Extinction rate of a population with infection, hopping and death by isolation

Each site of an infinite chain is empty (0) or holds a particle (1). Strings of adjacent sites change as follows:
1 → 0 at rate 1
10 → 11 and 01 → 11 at rate 0.25 each
10 → 01 and 01 → 10 at rate 2 each
010 → 000 at rate 1.5
Bound the gap α above the empty state: the supremum of the rates at which the mean particle number decays exponentially from every finite start.

Bounds are rounded outwards (lower ones down, upper ones up). Percentages come from the printed bounds.

Let [w] count the occurrences of a pattern w, with * for any site, and let a prime denote the expected rate of change. Empty sites can be eliminated, as in [10] = [1] − [11]. Then
[1]′ = −2[1] + 2.5[11] − 1.5[111]
[11]′ = 0.5[1] − 6.5[11] + 4.5[1*1] − 0.5[111]
[1*1]′ = 4.5[11] − 13[1*1] + 2.5[111] + 4.5[1**1] + 1.25[1*11] + 1.25[11*1] − 3[1111]
[111]′ = 0.5[11] + 0.5[1*1] − 8[111] + 2.25[1*11] + 2.25[11*1] − 0.5[1111]

Lower bounds. These equations need not close. It is enough to find a combination F, at least a multiple of the particle number, with F′ ≤ −γF in every finite configuration; then α ≥ γ.
- F = [1] has F′ = −2[1] + 2.5[11] − 1.5[111]. On the configurations 1, 11, 101, 111, 1001, 1011, 1101, 1111, −F′/F is 2.00, 0.75, 2.00, 0.83, 2.00, 1.17, 1.17, 0.88. In general −F′ − 0.75F = 1.25[010] + 0.25[111] ≥ 0, so α ≥ 0.75.
- F = 5[1] + [11] has F′ = −9.5[1] + 6[11] + 4.5[1*1] − 8[111]. On the configurations 1, 11, 101, 111, 1001, 1011, 1101, 1111, −F′/F is 1.90, 1.18, 1.45, 1.18, 1.90, 1.13, 1.13, 1.17. In general −F′ − 0.77F = 0.015[1] + 4.5[001] + 1.135[010] + 2.365[111] ≥ 0, so α ≥ 0.77.
- F = 50[1] + 29[11] + 8[1*1] − 11[111] = 50[1] + 26[11] + 3[011] + 8[101] has F′ = −85.5[1] − 33[11] + 21[1*1] + 18.5[111] + 36[1**1] − 14.75[1*11] − 14.75[11*1] − 18.5[1111]. On the configurations 1, 11, 101, 111, 1001, 1011, 1101, 1111, −F′/F is 1.71, 1.58, 1.39, 1.38, 1.35, 1.32, 1.32, 1.33. In general −F′ − 0.99F = 4.315[11] + 36[0001] + 21.25[0011] + 7.08[0101] + 0.555[0110] + 14.17[1100] + 11.445[1111] ≥ 0, so α ≥ 0.99.

Upper bounds. Ending the process once its particles span more than 3 sites only speeds the decay. The shapes 1, 11, 101, 111 then have the generator G = [[−3,0.5,0,0], [2,−6.5,4,0.5], [5,4,−14,0.5], [0,2,1,−7.5]]. The vector f = (18, 26, 17, 13) has −Gf = (41, 58.5, 37.5, 28.5) ≤ 2.28f, so α ≤ 2.28. Widths 2, 4, 6, 9, 12 with f optimized give 2.74, 1.98, 1.70, 1.577, 1.554 (the last in 4 s).

An F with F′ ≥ −γF likewise gives α ≤ γ. Linear programs over the patterns up to each length, verified in integers, give:
length | α ≥ | α ≤ | seconds
1 | 0.750 | 2.00 | 0.2
2 | 0.777 | 1.74 | 0.2
3 | 1.02 | 1.62 | 0.2
4 | 1.16 | 1.574 | 0.3
5 | 1.27 | 1.558 | 0.4
6 | 1.36 | 1.552 | 0.8
8 | 1.484 | 1.549 | 15

So 1.484 ≤ α ≤ 1.549, a width of 4.2% of the upper bound. Counts of single sites reach 48% of the upper bound.